Completing the square for a quartic-plus-sextic potential in three dimensions

(a) A particle in three dimensions has H = −∇² + V with V = r⁶/4 + r⁴ (ħ²/2m = 1). E₀ is its lowest energy. Bound E₀ from below by factorizing H, and from above by a trial state.
(b) E₀ is its lowest energy with angular momentum ℓ = 1. The rest is as in (a).
(c) E₀ is its lowest energy with angular momentum ℓ = 3. The rest is as in (a).

Bounds are rounded outwards (lower ones down, upper ones up). Gaps, and the percentages by which bounds miss, come from the rounded numbers as printed.

(a) The ground state has no node, so work among radial states. Here ∇²ψ = ψ″ + 2ψ′/r, with weight r².

For real W(r), integrating ‖ψ′ + Wψ‖² by parts gives H = A†A + U, with A = d/dr + W and U = V + div W − W², where div W = W′ + 2W/r (it is enough to treat ψ that vanish near r = 0). As A†A ≥ 0, E₀ ≥ inf U, and a number lies under U if the difference can be written with no negative term.

With W = ar, U = r⁶/4 + r⁴ − a²r² + 3a, and inf U is largest near a = 1.59. For W = 3r/2,
  div W = 9/2 and W² = 9r²/4
  U = r⁶/4 + r⁴ − 9r²/4 + 9/2
  U − 55/16 = r⁶/4 + r⁴ − 9r²/4 + 17/16 = (r² − 1)²(r²/4 + 1/2) + (r² − 3/4)² ≥ 0
so E₀ ≥ 55/16 > 3.43.

Upper bound. The mean energy of any trial state is at least E₀. The state ψ = e^(−ar²/2) has ⟨rⁿ⁺²⟩/⟨rⁿ⟩ = (n + 3)/(2a), and kinetic energy 3a/2. So ⟨H⟩ = 3a/2 + 105/(32a³) + 15/(4a²), which has a minimum near a = 2.02, and a = 2 gives E₀ ≤ 3 + 105/256 + 15/16 = 1113/256 < 4.35.

A more flexible state does better. Take ψ = (1 + 6r²/5)φ with φ = e^(−3r²/2), so that ψ′/φ = −18r³/5 − 3r/5. Averaging over the normalized φ², ⟨rⁿ⁺²⟩/⟨rⁿ⟩ = (n + 3)/6, so ⟨r²⟩ = 1/2, ⟨r⁴⟩ = 5/12, ⟨r⁶⟩ = 35/72, ⟨r⁸⟩ = 35/48 and ⟨r¹⁰⟩ = 385/288. Then
  norm = ⟨36r⁴/25 + 12r²/5 + 1⟩ = 3/5 + 6/5 + 1 = 14/5
  kinetic = ⟨324r⁶/25 + 108r⁴/25 + 9r²/25⟩ = 63/10 + 9/5 + 9/50 = 207/25
  potential = ⟨9r¹⁰/25 + 51r⁸/25 + 53r⁶/20 + r⁴⟩ = 77/160 + 119/80 + 371/288 + 5/12 = 529/144
and E₀ ≤ (207/25 + 529/144)/(14/5) = 43033/10080 < 4.27.

So 3.43 ≤ E₀ ≤ 4.27, a gap of 20% of the zero-point energy. Numerically (uncertified) E₀ ≈ 4.253. On the same scale the lower bound misses it by 19%, and the upper bounds 4.35 and 4.27 by 2.3% and 0.40%. In the numerical state, ⟨A†A⟩ makes up 26% of E₀ − 55/16 and ⟨U − 55/16⟩ the other 74%.

(b) Writing ψ = rYf(r), with Y a spherical harmonic, makes f a radial function in 5 dimensions, with ∇²f = f″ + 4f′/r and weight r⁴.

For real W(r), integrating ‖f′ + Wf‖² by parts gives H = A†A + U, with A = d/dr + W and U = V + div W − W², where div W = W′ + 4W/r (it is enough to treat f that vanish near r = 0).

With W = ar, U = r⁶/4 + r⁴ − a²r² + 5a, and inf U is largest near a = 1.95. For W = 2r,
  div W = 10 and W² = 4r²
  U = r⁶/4 + r⁴ − 4r² + 10
  U − 190/27 = r⁶/4 + r⁴ − 4r² + 80/27 = (r² − 4/3)²(r²/4 + 5/3) ≥ 0
so E₀ ≥ 190/27 > 7.037.

Upper bound. The state f = e^(−ar²/2) has ⟨rⁿ⁺²⟩/⟨rⁿ⟩ = (n + 5)/(2a), and kinetic energy 5a/2. So ⟨H⟩ = 5a/2 + 315/(32a³) + 35/(4a²), which has a minimum near a = 2.30, and a = 5/2 gives E₀ ≤ 25/4 + 63/100 + 7/5 = 207/25 = 8.28.

A more flexible state does better. Take f = (1 + 4r²/5)φ with φ = e^(−3r²/2), so that f′/φ = −12r³/5 − 7r/5. Averaging over the normalized φ², ⟨rⁿ⁺²⟩/⟨rⁿ⟩ = (n + 5)/6, so ⟨r²⟩ = 5/6, ⟨r⁴⟩ = 35/36, ⟨r⁶⟩ = 35/24, ⟨r⁸⟩ = 385/144 and ⟨r¹⁰⟩ = 5005/864. Then
  norm = ⟨16r⁴/25 + 8r²/5 + 1⟩ = 28/45 + 4/3 + 1 = 133/45
  kinetic = ⟨144r⁶/25 + 168r⁴/25 + 49r²/25⟩ = 42/5 + 98/15 + 49/30 = 497/30
  potential = ⟨4r¹⁰/25 + 26r⁸/25 + 37r⁶/20 + r⁴⟩ = 1001/1080 + 1001/360 + 259/96 + 35/36 = 31871/4320
and E₀ ≤ (497/30 + 31871/4320)/(133/45) = 14777/1824 < 8.102.

So 7.037 ≤ E₀ ≤ 8.102, a gap of 13% of the height above the bottom of the well. Numerically (uncertified) E₀ ≈ 8.0756. On the same scale the lower bound misses it by 13%, and the upper bounds 8.280 and 8.102 by 2.5% and 0.33%. In the numerical state, ⟨A†A⟩ makes up 15% of E₀ − 190/27 and ⟨U − 190/27⟩ the other 85%.

(c) Writing ψ = r³Yf(r), with Y a spherical harmonic, makes f a radial function in 9 dimensions, with ∇²f = f″ + 8f′/r and weight r⁸.

For real W(r), integrating ‖f′ + Wf‖² by parts gives H = A†A + U, with A = d/dr + W and U = V + div W − W², where div W = W′ + 8W/r (it is enough to treat f that vanish near r = 0).

With W = ar, U = r⁶/4 + r⁴ − a²r² + 9a, and inf U is largest near a = 2.47. For W = 5r/2,
  div W = 45/2 and W² = 25r²/4
  U = r⁶/4 + r⁴ − 25r²/4 + 45/2
  U − 127/8 = r⁶/4 + r⁴ − 25r²/4 + 53/8 = (r² − 2)²(r²/4 + 7/8) + (9/8)(r² − 5/3)² ≥ 0
so E₀ ≥ 127/8 > 15.87.

Upper bound. The state f = e^(−ar²/2) has ⟨rⁿ⁺²⟩/⟨rⁿ⟩ = (n + 9)/(2a), and kinetic energy 9a/2. So ⟨H⟩ = 9a/2 + 1287/(32a³) + 99/(4a²), which has a minimum near a = 2.75, and a = 11/4 gives E₀ ≤ 99/8 + 234/121 + 36/11 = 17019/968 < 17.59.

So 15.87 ≤ E₀ ≤ 17.59, a gap of 9.9% of the height above the bottom of the well. Numerically (uncertified) E₀ ≈ 17.374. On the same scale the lower bound misses it by 8.7%, and the upper by 1.2%. In the numerical state, ⟨A†A⟩ makes up 14% of E₀ − 127/8 and ⟨U − 127/8⟩ the other 86%.